A sum of squares for two coupled anharmonic coordinates

(a) A particle in two dimensions has H = −∇² + V with V = 2x⁴ + 9y⁴ + 9x²y + x²/4 − y² (ħ²/2m = 1). E₀ is its lowest energy. Enclose E₀ between a sum of squares and a Gaussian.
(b) As in (a), with V = 2x⁴ + 9y⁴ + 9x²y + x² − y².
(c) As in (a), with V = 2x⁴ + 9y⁴ + 9x²y + 9x² − y².

Bounds are rounded outwards (lower ones down, upper ones up). Gaps and percentages come from the rounded numbers as printed.

(a) For any real vector field W, H = ΣAᵢ†Aᵢ + U with Aᵢ = ∂ᵢ + Wᵢ and U = V + div W − |W|². So E₀ ≥ min U.

W = (x/2, y) has div W = 3/2 and |W|² = x²/4 + y², so
  U = 2x⁴ + 9y⁴ + 9x²y − 2y² + 3/2
    = 2(x² − 4y²/3 + y/6 − 5/6)² + (49/9)(y² + 4y/49 − 32/49)² + (16/3)(xy + 25x/32)² + 5x²/64 + (169/294)(y + 167/169)² − 937/338
and E₀ ≥ −937/338 > −2.78.

W = (x/2, 3y/2 + 1) has div W = 2 and |W|² = x²/4 + 9y²/4 + 3y + 1, so
  U = 2x⁴ + 9y⁴ + 9x²y − 13y²/4 − 3y + 1
    = 2(x² − 11y²/12 + 5y/6 − 7/12)² + (527/72)(y² + 110y/527 − 266/527)² + (11/3)(xy + 17x/22)² + 19x²/132 + (154/527)(y + 513/616)² − 4307/2464
and E₀ ≥ −4307/2464 > −1.75.

W = (x/3, 4x²/3 + 3y) has div W = 10/3 and |W|² = 16x⁴/9 + 8x²y + x²/9 + 9y², so
  U = 2x⁴/9 + 9y⁴ + x²y + 5x²/36 − 10y² + 10/3
    = (2/9)(x² − 9y²/8 − 13/16)² + (279/32)(y² − 37/62)² + (1/2)(xy + x)² + 91/1116
and E₀ ≥ 91/1116 > 0.08.

Upper bound. Let ψ² be Gaussian with variances (α, β) and mean (0, y₀), so that its kinetic energy is 1/(4α) + 1/(4β). Here ⟨V⟩ = 6α² + 9y₀⁴ + 54y₀²β + 27β² + 9y₀α + α/4 − y₀² − β. With α = 1/3, β = 1/6 and y₀ = −1/6, E₀ ≤ (3/4 + 3/2) + (2/3 + 145/144 − 1/2 + 1/12 − 7/36) = 53/16 < 3.32.

So 0.08 ≤ E₀ ≤ 3.32, a gap of 55% of the zero-point energy (5.91). Numerically (uncertified) E₀ ≈ 2.907. On the same scale the lower bounds −2.78, −1.75 and 0.08 miss it by 96%, 79% and 48%, and the upper by 7.0%.

(b) W = (0, y) has div W = 1 and |W|² = y², so
  U = 2x⁴ + 9y⁴ + 9x²y + x² − 2y² + 1
    = 2(x² − 3y²/2 − 5/8)² + (9/2)(y² − 23/36)² + 6(xy + 3x/4)² + x²/8 − 233/144
and E₀ ≥ −233/144 > −1.62.

W = (x/3, 5y/3 + 2/3) has div W = 2 and |W|² = x²/9 + 25y²/9 + 20y/9 + 4/9, so
  U = 2x⁴ + 9y⁴ + 9x²y + 8x²/9 − 34y²/9 − 20y/9 + 14/9
    = 2(x² − 11y²/12 + 5y/6 − 13/36)² + (527/72)(y² + 110y/527 − 767/1581)² + (11/3)(xy + 17x/22)² + 19x²/132 + (154/527)(y + 50/63)² − 347/567
and E₀ ≥ −347/567 > −0.62.

W = (x/3, 4x²/3 + 8y/3) has div W = 3 and |W|² = 16x⁴/9 + 64x²y/9 + x²/9 + 64y²/9, so
  U = 2x⁴/9 + 9y⁴ + 17x²y/9 + 8x²/9 − 73y²/9 + 3
    = (2/9)(x² − 21y²/8 + y/2 + 1/2)² + (239/32)(y² + 28y/717 − 1108/2151)² + (7/6)(xy + 5x/7)² + x²/14 + (143/1434)(y + 94/99)² + 2333/2673
and E₀ ≥ 2333/2673 > 0.87.

Upper bound. Here ⟨V⟩ = 6α² + 9y₀⁴ + 54y₀²β + 27β² + 9y₀α + α − y₀² − β. With α = 1/3, β = 1/6 and y₀ = −1/6, E₀ ≤ (3/4 + 3/2) + (2/3 + 145/144 − 1/2 + 1/3 − 7/36) = 57/16 < 3.57.

So 0.87 ≤ E₀ ≤ 3.57, a gap of 53% of the zero-point energy (5.08). Numerically (uncertified) E₀ ≈ 3.225. On the same scale the lower bounds −1.62, −0.62 and 0.87 miss it by 95%, 76% and 46%, and the upper by 6.8%.

(c) W = (2x, 2y) has div W = 4 and |W|² = 4x² + 4y², so
  U = 2x⁴ + 9y⁴ + 9x²y + 5x² − 5y² + 4
    = 2(x² − 7y²/4 + 1/2)² + (23/8)(y² − 6/23)² + 7(xy + 9x/14)² + 3x²/28 + 76/23
and E₀ ≥ 76/23 > 3.30.

W = (8x/3, 4x²/3 + 2y) has div W = 14/3 and |W|² = 16x⁴/9 + 16x²y/3 + 64x²/9 + 4y², so
  U = 2x⁴/9 + 9y⁴ + 11x²y/3 + 17x²/9 − 5y² + 14/3
    = (2/9)(x² − 45y²/8 + 3y/8 + 23/16)² + (63/32)(y² + 5y/21 − 53/126)² + (5/2)(xy + 7x/10)² + x²/40 + (3/28)(y + 13/18)² + 1643/432
and E₀ ≥ 1643/432 > 3.80.

Upper bound. Here ⟨V⟩ = 6α² + 9y₀⁴ + 54y₀²β + 27β² + 9y₀α + 9α − y₀² − β. With α = 1/6, β = 1/6 and y₀ = −1/6, E₀ ≤ (3/2 + 3/2) + (1/6 + 145/144 − 1/4 + 3/2 − 7/36) = 251/48 < 5.23.

So 3.80 ≤ E₀ ≤ 5.23, a gap of 28% of the zero-point energy (5.10). Numerically (uncertified) E₀ ≈ 5.073. On the same scale the lower bounds 3.30 and 3.80 miss it by 35% and 25%, and the upper by 3.1%.